The best order of 5 unequal screened charges in a quartic well

5 classical particles move on the x axis: 2 of kind A (charge q = 1, trap energy 0.25x⁴), 2 of kind B (charge q = 3, trap energy 0.75x⁴) and 1 of kind C (charge q = 4, trap energy x⁴). A pair at distance r adds qq′ exp(−r)/r. Find the order in the ground state, and enclose its energy E₀.

Bounds, including the cost of other orders, are rounded outwards (lower ones down, upper ones up), and the closest rival's energy down and its slack up. Percentages come from the printed bounds.

In a fixed order each pair energy is convex in x′ − x, so it lies above its tangent at trial positions, a constant force qq′ e⁻ʳ(1 + r)/r². The particles then decouple. With G the net force on one from the others, minimizing qx⁴/4 − Gx gives E ≥ E_trial − Σ [qx⁴/4 − Gx + ¾(G⁴/q)^(1/3)] for that whole order. Take ABBCA at −1.78, −1.06, −0.1, 0.97, 1.77. For each later particle, a row gives the distance, the pair energy and the force on that particle.
A₁ | 0.72, 2.0281, 4.845 | 1.68, 0.3328, 0.531 | 2.75, 0.093, 0.127 | 3.55, 0.0081, 0.01
B₂ | 0.96, 3.5896, 7.329 | 2.03, 0.7764, 1.159 | 2.83, 0.0626, 0.085
B₃ | 1.07, 3.8468, 7.442 | 1.87, 0.2473, 0.379
C₄ | 0.8, 2.2466, 5.055
particle | G | qx³ | slack
A₁ | −5.513 | −5.64 | 0.000849
B₂ | −3.728 | −3.573 | 0.00118
B₃ | 0.039 | −0.003 | 0.0109
C₄ | 3.673 | 3.651 | 2.20×10⁻⁵
A₅ | 5.529 | 5.545 | 1.40×10⁻⁵
The rows' pair energies sum to 2.462 + 4.4286 + 4.0941 + 2.2466, and the trap adds 6.7957. The minimum for ABBCA is therefore in [20.014, 20.027].

trial for ABBCA | lower | upper | gap/E₀
equal spacing 0.9 from −1.8, matched to the equilibrium | 15.3 | 20.9 | 28%
equilibrium rounded to 0.1 | 19.89 | 20.08 | 0.95%
equilibrium rounded to 0.01 | 20.014 | 20.027 | 0.065%
equilibrium rounded to 0.001 | 20.02598 | 20.02659 | 0.0030%

The closest rival, ACABB, taken at −1.78, −0.98, −0.2, 0.51, 1.44, has the unbalanced forces 0.1325, −0.2013, 0.0111, −0.0948, 0.2091, so it can't go below its energy less its slack, 20.1122 − 0.0073 = 20.1049. Certifying all 16 orders (up to reflection) at their equilibria, in interval arithmetic, took 0.02 s.
rank | order | spacings | E, at least
1 | ABBCA | 0.71, 0.96, 1.07, 0.80 | 20.02657
2 | ACABB | 0.79, 0.78, 0.71, 0.94 | 20.1111
3 | ABCBA | 0.72, 1.06, 1.06, 0.72 | 20.212
4 | ABBAC | 0.71, 0.94, 0.70, 0.77 | 20.216
5 | ACBAB | 0.79, 1.05, 0.69, 0.68 | 20.238
6 | ABABC | 0.71, 0.68, 0.70, 1.03 | 20.238
7 | ABACB | 0.71, 0.70, 0.79, 1.03 | 20.287
8 | ABCAB | 0.71, 1.05, 0.78, 0.69 | 20.384
9 | AACBB | 0.48, 0.75, 1.08, 0.95 | 20.404
10 | AABBC | 0.47, 0.66, 0.97, 1.04 | 20.409
11 | BABAC | 0.67, 0.68, 0.69, 0.76 | 20.456
12 | BBAAC | 0.92, 0.68, 0.46, 0.74 | 20.457
13 | AABCB | 0.48, 0.67, 1.07, 1.04 | 20.500
14 | BACAB | 0.68, 0.77, 0.77, 0.68 | 20.572
15 | BAABC | 0.66, 0.45, 0.68, 1.02 | 20.579
16 | BAACB | 0.66, 0.46, 0.77, 1.02 | 20.602
The first equilibrium's energy is at most 20.02658. So 20.02657 ≤ E₀ ≤ 20.02658, and the ground state is ABBCA. Any inequivalent order costs at least 0.084 more, about 0.42% of E₀.